A lower bound worked in full for H₂NAlH with N–H1 at 1.7 Å, (3e, 3o)

The model geometry is planar Cs, with these bond lengths in Å: Al–N 1.78; N–H1 1.01; N–H2 1.01; Al–H3 1.61. Angles: H1–N–Al 125°, H2–N–Al 124°, H3–Al–N 116°. Dihedral: H1–N–Al–H3 180°. From there N–H1 is set to 1.7 Å, the pieces moving rigidly. H is the Coulomb Hamiltonian of 3 electrons in the 3 natural orbitals of a ²A′ CASSCF/def2-SVP solution, with 10 inner orbitals (8 a′, 2 a″) kept full.

Orbitals (Cs labels; main atomic weights):
1 (a′): σ(N–H1); N 2p 49%, H1 1s 45%
2 (a′): on Al; Al 3p 54%, Al 3s 37%
3 (a′): σ*(N–H1); H1 1s 54%, N 2p 39%

With E_pq = Σ_σ a†_pσ a_qσ, and leaving out the constant energy of the nuclei and inner orbitals, H = Σ h_pq E_pq + ½ Σ (pq|rs)(E_pq E_rs − δ_qr E_ps). The integrals below, rounded to whole millihartrees (mEh), define this finite model, whose lower bounds say nothing about the continuum. Those not related to them by permutation symmetry are zero.
h₁₁ = −1152, h₂₂ = −674, h₃₃ = −883, h₁₂ = −5, h₁₃ = 55, h₂₃ = 2
(11|11) = 508, (22|22) = 372, (33|33) = 554, (11|22) = 187, (11|33) = 517, (22|33) = 183
(12|12) = 1, (13|13) = 185, (23|23) = 1
(11|12) = 8, (11|13) = −21, (12|13) = 3, (12|22) = −2, (12|23) = −1, (12|33) = 8, (13|22) = −27, (13|23) = 5, (13|33) = −6, (23|33) = 1

Enclose its lowest doublet energy E by a trial state and a certificate short enough to check.

Energy bounds are rounded outwards (lower ones down, upper ones up), and floors on eigenvalues and the certificate's constant are rounded down. Gaps come from the printed energies.

The determinant Φ with occupations |210⟩ has E₀ = 2h₁₁ + h₂₂ + (11|11) + 2(11|22) − (12|12) = −2097. These orthogonal functions have its spin:
E₃₁²Φ/2, with coupling to Φ (13|13) = 185, lies −2h₁₁ + 2h₃₃ − (11|11) + (33|33) − 2(11|22) + 2(22|33) + (12|12) − (23|23) = 576 above it
On Φ and these, H − E₀ has the lower triangle [0; 185, 576]. The coefficients 1, −0.29 give E ≤ −2097 − 58.8584/1.0841 ≤ −2151.29. Full CI, which is numerically exact, gives E ≤ −2151.392, so the correlation energy E₀ − E is 54.392 mEh.

On 3 electrons, H is a sum over pairs of K = (h + h′)/2 + v, where h and h′ act on the pair's two electrons and v is their repulsion. A doublet has on average 1.5 singlet and 1.5 triplet pairs. Each costs at least K's lowest eigenvalue for its spin (the D condition). The normalized pair 11 has 2×(−1152)/2 + 508 = −644.0, and 12 has (−1152 − 674)/2 + 187 ± 1. Here are K's blocks, as rounded lower triangles, each with a floor on its eigenvalues that was proved by exact elimination.
Singlet 11, 12, 13, 22, 23, 33: [−644.0; 7.8, −725.0; 9.2, 4.0, −315.5; 1.0, −6.4, −1.4, −302.0; 4.2, −0.5, 10.5, 1.4, −594.5; 185.0, 7.1, 30.4, 1.0, 2.8, −329.0] ≥ −732.2
Triplet 12, 13, 23: [−727.0; −2.0, −685.5; −1.5, 0.5, −596.5] ≥ −727.2
So E ≥ −1.5×732.2 − 1.5×727.2 = −2189.1, a gap of 69% of the correlation energy.

Holes give the Q condition. The full shell has the Fock elements F₁₁ = −1152 + 508 + 2×187 − 1 + 2×517 − 185 = 578, F₂₂ = −674 + 372 + 2×187 − 1 + 2×183 − 1 = 436, F₃₃ = −883 + 554 + 2×517 − 185 + 2×183 − 1 = 885, F₁₂ = 12 and F₁₃ = −25, and the energy tr(h + F) = −810. Its 3 holes have −F for h and the same repulsion, and form 1.5 singlet and 1.5 triplet pairs.
Singlet 11, 12, 13, 22, 23, 33: [−70.0; 2.8, −319.0; −12.0, 3.0, −29.5; 1.0, −11.3, −1.4, −64.0; 4.2, −15.5, 7.0, 0, −476.5; 185.0, 7.1, 9.2, 1.0, 1.4, −331.0] ≥ −478.2
Triplet 12, 13, 23: [−321.0; −3.0, −399.5; 13.5, −3.0, −478.5] ≥ −479.8
So E ≥ −810 − 1.5×478.2 − 1.5×479.8 = −2247.0, a gap of 176%.

Subtracting squares first does better. Let γ_pq = ⟨E_pq⟩ and Γ_pq,rs = Σ_στ ⟨a†_pσ a†_qτ a_sτ a_rσ⟩ = Γ_qp,sr = Γ_rs,pq in a real state, so that ⟨H⟩ = Σ h_pq γ_pq + ½ Σ (pr|qs) Γ_pq,rs. ‖B‖² is ⟨B†B⟩ summed over any spin components, P†_pq = a†_p↑a†_q↓ + a†_q↑a†_p↓ (one term if p = q), and σ_pq = a†_p σ a_q with Pauli's matrices.
s₁ = ‖P†₁₁ + 0.3P†₃₃ + 0.17P†₁₂‖² = 1.1478 − 1.0289γ₁₁ − 0.0289γ₂₂ − 0.09γ₃₃ − 0.34γ₁₂ + 0.5Γ₁₁,₁₁ + 0.0289Γ₁₂,₁₂ + 0.0289Γ₁₂,₂₁ + 0.045Γ₃₃,₃₃ + 0.34Γ₁₁,₁₂ + 0.3Γ₁₁,₃₃ + 0.102Γ₁₂,₃₃
s₂ = ‖σ₁₁ + 0.03σ₁₃‖² = 3γ₁₁ + 0.0027γ₃₃ + 0.18γ₁₃ − 3Γ₁₁,₁₁ − 0.0018Γ₁₃,₁₃ − 0.0009Γ₁₃,₃₁ − 0.18Γ₁₁,₁₃
s₃ = ‖P†₁₁ + 0.3P†₃₃ + 0.01P†₂₃‖² = 1.0902 − γ₁₁ − 0.0001γ₂₂ − 0.0901γ₃₃ − 0.006γ₂₃ + 0.5Γ₁₁,₁₁ + 0.0001Γ₂₃,₂₃ + 0.0001Γ₂₃,₃₂ + 0.045Γ₃₃,₃₃ + 0.02Γ₁₁,₂₃ + 0.3Γ₁₁,₃₃ + 0.006Γ₂₃,₃₃

In ⟨H⟩ − 53.5s₁ − 27.2s₂ − 318.1s₃, these coefficients change:
constant: −1.1478×53.5 − 1.0902×318.1 ≥ −408.2
γ₁₁: −1152 + 1.0289×53.5 − 3×27.2 + 318.1 ≈ −860.45
γ₂₂: −674 + 0.0289×53.5 + 0.0001×318.1 ≈ −672.42
γ₃₃: −883 + 0.09×53.5 − 0.0027×27.2 + 0.0901×318.1 ≈ −849.6
γ₁₂: −10 + 0.34×53.5 = 8.19
γ₁₃: 110 − 0.18×27.2 ≈ 105.1
γ₂₃: 4 + 0.006×318.1 ≈ 5.91
Γ₁₁,₁₁: 254 − 0.5×53.5 + 3×27.2 − 0.5×318.1 = 149.8
Γ₁₂,₁₂: 187 − 0.0289×53.5 ≈ 185.45
Γ₁₂,₂₁: 1 − 0.0289×53.5 ≈ −0.55
Γ₁₃,₁₃: 517 + 0.0018×27.2 ≈ 517.05
Γ₁₃,₃₁: 185 + 0.0009×27.2 ≈ 185.02
Γ₂₃,₂₃: 183 − 0.0001×318.1 ≈ 182.97
Γ₂₃,₃₂: 1 − 0.0001×318.1 ≈ 0.97
Γ₃₃,₃₃: 277 − 0.045×53.5 − 0.045×318.1 ≈ 260.28
Γ₁₁,₁₂: 16 − 0.34×53.5 = −2.19
Γ₁₁,₁₃: −42 + 0.18×27.2 ≈ −37.1
Γ₁₁,₂₃: 6 − 0.02×318.1 ≈ −0.36
Γ₁₁,₃₃: 185 − 0.3×53.5 − 0.3×318.1 = 73.52
Γ₁₂,₃₃: 10 − 0.102×53.5 ≈ 4.54
Γ₂₃,₃₃: 2 − 0.006×318.1 ≈ 0.09
Sharing each, unrounded, among its equal moments gives new integrals, and a new K.
Singlet 11, 12, 13, 22, 23, 33: [−560.85; 1.35, −581.53; 10.92, 4.48, −152.95; 1.00, 0.07, −1.41, −300.42; −0.26, −1.72, 15.05, 2.09, −577.07; 73.52, 3.21, 28.67, 1.00, 2.15, −329.04] ≥ −582.41
Triplet 12, 13, 23: [−580.44; −1.52, −523.00; −0.28, 5.05, −579.01] ≥ −580.51
So E ≥ −408.2 − 1.5×582.41 − 1.5×580.51 = −2152.58, a gap of 2.2%, and with the short trial state −2152.58 ≤ E ≤ −2151.29.

What each square buys, with the weights optimized afresh each time:
square | E ≥ with those up to it | E ≥ with all but it
s₁ | −2184.0 | −2159.8
s₂ | −2177.9 | −2184.0
s₃ | −2152.6 | −2177.9

A semidefinite program over all squares of aa, a†a† and a†a (DQG) certifies −2151.420 (a gap of 0.051%, in 0.01 s). Adding T1 and T2′, the sums of two squares of cubic operators whose three-electron terms cancel, gives −2151.393 (exact but for rounding).